Be³⁺ beside a point charge of −3 at a separation of 0.25: from a local energy fitted at a few configurations to a proof

An electron moves around two fixed point charges on the z axis: A, of charge 4, at z = −0.125, and B, of charge −3, at z = 0.125. Its distances are a from A and b from B. E is the ground-state energy. In atomic units, without the constant Coulomb energy between A and B,
  H = −∇²/2 + V, with V = 3/b − 4/a.
A large variational calculation gives E ≈ −1.13966 (computed), and the continuum starts at 0. The task is to prove a lower bound without a basis set.

The configurations are |a − b| ≤ 0.25 ≤ a + b. Let c = (a² + b² − 0.0625)/(2ab), the cosine of the angle between the directions to A and B. The lowest state is unique and has no nodes, so it is a function of a and b. With Δ = ∇²,
  |∇a|² = 1, |∇b|² = 1, ∇a·∇b = c, Δa = 2/a, Δb = 2/b.

The local energy of φ = exp(−S) is
  W = Hφ/φ = V + ΔS/2 − |∇S|²/2.
For any state ψ of this form, integration by parts gives ⟨ψ|H − W|ψ⟩ = ∫|∇ψ − ψ∇φ/φ|²/2 ≥ 0, so E ≥ inf W (Barta's inequality). Here S must be finite inside the region. It may have cusps, but no kink across a surface, which would add a delta function to W. It is easy to choose the coefficients that maximize the lowest W on a sample of configurations, but that proves nothing, since the optimum tends to push W down wherever it is not sampled. So minimize W numerically to find a counterexample, a simple configuration where W is lower, add it to the sample, and optimize again. The coefficients are rounded one at a time, optimizing the rest again. Rounding can lower W a little. The final bound is a round number just below inf W, and its gap to E comes from the printed numbers. Where W can diverge, the constraint is that its leading coefficient is not negative. Limits are for ε → 0⁺.

Take S = αa + βb + γa/(0.3 + b) + δ ln(3 + b), for which
  W = (α − 4)/a + (β + 3)/b + δ/(b(3 + b)) − δ/(2(3 + b)²) + γ/(a(0.3 + b)) − γa/(b(0.3 + b)²) − γc/(0.3 + b)² + γa/(0.3 + b)³ − (α + γ/(0.3 + b))²/2 − (β + δ/(3 + b) − γa/(0.3 + b)²)²/2 − c(α + γ/(0.3 + b))(β + δ/(3 + b) − γa/(0.3 + b)²).
The last two terms of S were picked by scanning about 30 simple ones, with constants sized from the variational wave function. That scan already optimized S over all configurations, and proved E ≥ −1.309 with
  S = 3.18a − 1.7b + 0.53a/(0.3 + b) + 1.3 ln(3 + b).
Here the coefficients are found again from a sample, and the known optimum's gap to E sets how finely to round, and when to stop.

Begin with a sample of typical configurations, drawn at random from the variational wave function and moved to the nearest points of a coarse grid:
  a = 0.2, b = 0.45 (on the axis, on the side of A): W ≈ −13.333 + 5α + 2.2222β + 4.5728γ + 0.60211δ − (0.70711α + 0.70711β + 0.69139γ + 0.20496δ)²
  a = 1, b = 1.25 (on the axis, on the side of A): W ≈ −1.6 + α + 0.8β + 0.16448γ + 0.16055δ − (0.70711α + 0.70711β + 0.16188γ + 0.16638δ)²
  a = 0.65, b = 0.6 (on the side of B): W ≈ −1.1538 + 1.5385α + 1.6667β + 0.12398γ + 0.42438δ − (0.70711α + 0.65271β + 0.26189γ + 0.18131δ)² − (0.27196β − 0.21824γ + 0.075546δ)²
  a = 0.6, b = 0.65 (on the side of A): W ≈ −2.0513 + 1.6667α + 1.5385β + 0.4086γ + 0.38397δ − (0.70711α + 0.65271β + 0.31039γ + 0.17883δ)² − (0.27196β − 0.18081γ + 0.074511δ)²
  a = 1.1, b = 1.15 (on the side of A): W ≈ −1.0277 + 0.90909α + 0.86957β + 0.068488γ + 0.1805δ − (0.70711α + 0.69034β + 0.12648γ + 0.16635δ)² − (0.15308β − 0.080091γ + 0.036887δ)²

Round 1. The best coefficients for the sample are about δ = −40, γ = −0.79, β = 6.82 and α = 5.13, and the lowest W in it is then −0.345. That is above the computed E, so W must be lower somewhere else.
A counterexample is a = 0.25 + ε, b = ε (at B), where
  εW → β − 25γ/9 + δ/3 + 3.
With these coefficients that is −1.3, so W → −∞. Add it to the sample.

Round 2. The best coefficients for the sample are about δ = −31, γ = −1.14, β = 4.17 and α = 5.523, and the lowest W in it is then −0.425. That is above the computed E, so W must be lower somewhere else.
A counterexample is a = ε, b = 0.25 + ε (at A), where
  εW → α + 20γ/11 − 4.
With these coefficients that is −0.55, so W → −∞. Add it to the sample.

Round 3. The best coefficients for the sample are about δ = −23, γ = −0.97, β = 1.98 and α = 5.764, and the lowest W in it is then −0.735. That is above the computed E, so W must be lower somewhere else.
A counterexample is a = 0.125, b = 0.125 (between A and B, in the midplane), where
  W ≈ −8 + 8α + 8β + 20.5γ + 2.51δ − (0.707α − 0.707β + 2.15γ − 0.226δ)².
With these coefficients that is −57.1. Add it to the sample.

Round 4. The best coefficients for the sample are about δ = 0.59, γ = 0.61, β = −1.5 and α = 2.973, and the lowest W in it is then −1.167.
A counterexample is a = 0.1, b = 0.2 (on the side of A), where
  W ≈ −25 + 10α + 5β + 20.05γ + 1.5137δ − (0.70711α − 0.22097β + 1.5026γ − 0.069053δ)² − (0.67169β − 0.26868γ + 0.2099δ)².
With these coefficients that is −1.697. Add it to the sample.

Round 5. The best coefficients for the sample are about δ = 0.98, γ = 0.633, β = −1.568 and α = 2.952, and the lowest W in it is then −1.189.
A counterexample is a = 0.2, b = 0.3 (on the side of A), where
  W ≈ −10 + 5α + 3.33β + 5.84γ + 0.964δ − (0.707α + 0.398β + 0.958γ + 0.121δ)² − (0.585β − 0.325γ + 0.177δ)².
With these coefficients that is −1.509. Add it to the sample.

Round 6. The best coefficients for the sample are about δ = 1.9, γ = 0.69, β = −1.716 and α = 2.9, and the lowest W in it is then −1.255.
A counterexample is a = 0.3, b = 0.5 (on the side of A), where
  W ≈ −7.3333 + 3.3333α + 2β + 2.3698γ + 0.53061δ − (0.70711α + 0.65407β + 0.57729γ + 0.18688δ)² − (0.26868β − 0.12594γ + 0.076765δ)².
With these coefficients that is −1.445. Add it to the sample.

Round 7. The best coefficients for the sample are about δ = 3.4, γ = 0.463, β = −2.3 and α = 3.23, and the lowest W in it is then −1.274.
A counterexample is a = 0.05, b = 0.2 (between A and B, on the side of A), where
  W ≈ −65 + 20α + 5β + 43.4γ + 1.5137δ − (0.70711α − 0.70711β + 1.5556γ − 0.22097δ)².
With these coefficients that is −1.708. Add it to the sample.

Round 8. The best coefficients for the sample are about δ = 3.1, γ = 0.49, β = −2.21 and α = 3.21, and the lowest W in it is then −1.275.
A counterexample is a = 0.55, b = 0.7 (on the side of A), where
  W ≈ −2.987 + 1.8182α + 1.4286β + 0.63442γ + 0.34958δ − (0.70711α + 0.67037β + 0.3384γ + 0.18118δ)² − (0.22494β − 0.12372γ + 0.060795δ)².
With these coefficients that is −1.347. Add it to the sample.

Round 9. The best coefficients for the sample are about δ = 0.99, γ = 0.54, β = −1.55 and α = 3.087, and the lowest W in it is then −1.298.
A counterexample is a = 0.25, b = 0.39 (on the side of A), where
  W ≈ −8.3077 + 4α + 2.5641β + 3.5734γ + 0.71286δ − (0.70711α + 0.55154β + 0.73518γ + 0.1627δ)² − (0.44249β − 0.23235γ + 0.13053δ)².
With these coefficients that is −1.321. Add it to the sample.

Round 10. The best coefficients for the sample are about δ = 1.3, γ = 0.52, β = −1.68 and α = 3.155, and the lowest W in it is then −1.300.
A counterexample is a = 0.065, b = 0.185 (between A and B, on the side of A), where
  W ≈ −45.3222 + 15.3846α + 5.40541β + 35.0482γ + 1.64786δ − (0.707107α − 0.707107β + 1.65335γ − 0.222012δ)².
With these coefficients that is −1.418. Add it to the sample.

Round 11. The best coefficients for the sample are about δ = 1.3, γ = 0.53, β = −1.7 and α = 3.18, and the lowest W in it is then −1.303.
No configuration is much lower now. With S = 3.18a − 1.7b + 0.53a/(0.3 + b) + 1.3 ln(3 + b), the inequality W ≥ −1.31, with its denominators cleared, was verified rigorously for all configurations by Bernstein subdivision. That proves E ≥ −1.31, which leaves a gap of 0.17 to the computed E. This bound is worse than the −1.309 that the scan had already proved, but only by rounding, as S is the same. Without rounding, the lowest W in the sample could reach −1.298 (computed). So no coefficients can give more than about that, and the rest of the gap needs more terms.